Energy bounds for the spin-½ XXZ chain with bonds from the substitution A → AAB, B → AA

An infinite chain has spins Sₙ of length ½ (ħ = 1). A bond of type A adds SˣₙSˣₙ₊₁ + SʸₙSʸₙ₊₁ + 2 SᶻₙSᶻₙ₊₁ to H, and one of type B adds 0.25 (SˣₙSˣₙ₊₁ + SʸₙSʸₙ₊₁) + 0.5 SᶻₙSᶻₙ₊₁. The letters are those of the infinite word that A → AAB, B → AA generates. Bound the ground-state energy per site, e.

Bounds are rounded outwards (lower ones down, upper ones up). Gaps come from the printed bounds.

The word begins AABAABAAAABAABAAAABAABAA. The letter counts transform by [[2, 2], [1, 0]], with leading eigenvalue 1 + √3, so A and B have frequencies −1 + √3 and 2 − √3. Counting longer words in the substituted ones gives theirs likewise. Share each term equally among the windows of three spins that hold it. H is the sum of the windows' operators, so e is at least the mean of their lowest levels.

bonds | frequency | operator | lowest level
AA | −3 + 2√3 | 0.5 (Sˣ₁Sˣ₂ + Sʸ₁Sʸ₂) + Sᶻ₁Sᶻ₂ + 0.5 (Sˣ₂Sˣ₃ + Sʸ₂Sʸ₃) + Sᶻ₂Sᶻ₃ | −(1 + √3)/4 ≈ −0.6830
AB | 2 − √3 | 0.5 (Sˣ₁Sˣ₂ + Sʸ₁Sʸ₂) + Sᶻ₁Sᶻ₂ + 0.125 (Sˣ₂Sˣ₃ + Sʸ₂Sʸ₃) + 0.25 Sᶻ₂Sᶻ₃ | −(5 + √129)/32 ≈ −0.5112
BA | 2 − √3 | 0.125 (Sˣ₁Sˣ₂ + Sʸ₁Sʸ₂) + 0.25 Sᶻ₁Sᶻ₂ + 0.5 (Sˣ₂Sˣ₃ + Sʸ₂Sʸ₃) + Sᶻ₂Sᶻ₃ | −(5 + √129)/32 ≈ −0.5112

So e ≥ −0.5910.

On four spins equal shares give −0.5992. Shares may depend on the word, if they still add up along the chain. These optimized and rounded ones do better:

bonds | frequency | operator | lowest level
AAA | −5 + 3√3 | 0.3 (Sˣ₁Sˣ₂ + Sʸ₁Sʸ₂) + 0.6 Sᶻ₁Sᶻ₂ + 0.4 (Sˣ₂Sˣ₃ + Sʸ₂Sʸ₃) + 0.8 Sᶻ₂Sᶻ₃ + 0.3 (Sˣ₃Sˣ₄ + Sʸ₃Sʸ₄) + 0.6 Sᶻ₃Sᶻ₄ | −0.7
AAB | 2 − √3 | 0.3 (Sˣ₁Sˣ₂ + Sʸ₁Sʸ₂) + 0.6 Sᶻ₁Sᶻ₂ + 0.6 (Sˣ₂Sˣ₃ + Sʸ₂Sʸ₃) + 1.2 Sᶻ₂Sᶻ₃ + 0.05 (Sˣ₃Sˣ₄ + Sʸ₃Sʸ₄) + 0.1 Sᶻ₃Sᶻ₄ | −(19 + 3√137)/80 ≈ −0.6764
ABA | 2 − √3 | 0.1 (Sˣ₁Sˣ₂ + Sʸ₁Sʸ₂) + 0.2 Sᶻ₁Sᶻ₂ + 0.2 (Sˣ₂Sˣ₃ + Sʸ₂Sʸ₃) + 0.3 Sᶻ₂Sᶻ₃ + 0.1 (Sˣ₃Sˣ₄ + Sʸ₃Sʸ₄) + 0.2 Sᶻ₃Sᶻ₄ | −0.2544
BAA | 2 − √3 | 0.1 Sᶻ₁Sᶻ₂ + 0.6 (Sˣ₂Sˣ₃ + Sʸ₂Sʸ₃) + 1.2 Sᶻ₂Sᶻ₃ + 0.3 (Sˣ₃Sˣ₄ + Sʸ₃Sʸ₄) + 0.6 Sᶻ₃Sᶻ₄ | −0.6688

So e ≥ −0.5660.

From above, cut the chain into blocks in symmetrized ground states, so that cut bonds average to zero. For example, open blocks have ground energies −1.000 for A, −0.250 for B, −2.186 for AAA, −1.549 for AAB and −2.011 for ABA. Optimized cuts give e ≤ −0.399 for blocks of up to 2 spins, −0.464 for 4, −0.495 for 6, −0.507 for 8, −0.507 for 10, −0.507 for 12 and −0.508 for 14. With up to six, the main blocks are AAAA (49% of the spins), AA (29%) and AABAA (22%). After 7 substitutions A and B become blocks of 1224 and 896 spins that tile the chain with the frequencies of A and B. On them, matrix-product states of bond dimension 16 have energies of at most −629.48 and −460.58, so the mean energy over the mean length gives e ≤ −0.5142.

In the optimized lower bounds below, each window may pass to the next any operator on their common spins, which can beat the shares printed above. A gap is the distance to −0.5142, as a fraction of |e| ≈ 0.5142.

spins | words | equal shares | gap | optimized | gap | time
3 | 3 | −0.5910 | 15% | −0.591 | 15% | 0.1 s
4 | 4 | −0.5992 | 17% | −0.564 | 9.7% | 0.2 s
5 | 6 | −0.562 | 9.3% | −0.534 | 3.9% | 0.6 s
6 | 7 | −0.563 | 9.5% | −0.5236 | 1.8% | 1 s
7 | 8 | −0.548 | 6.6% | −0.5194 | 1.0% | 9 s

Hence −0.5194 ≤ e ≤ −0.5142. The lower bound comes from the optimized windows of seven spins in this table, by a separate certificate that is not printed.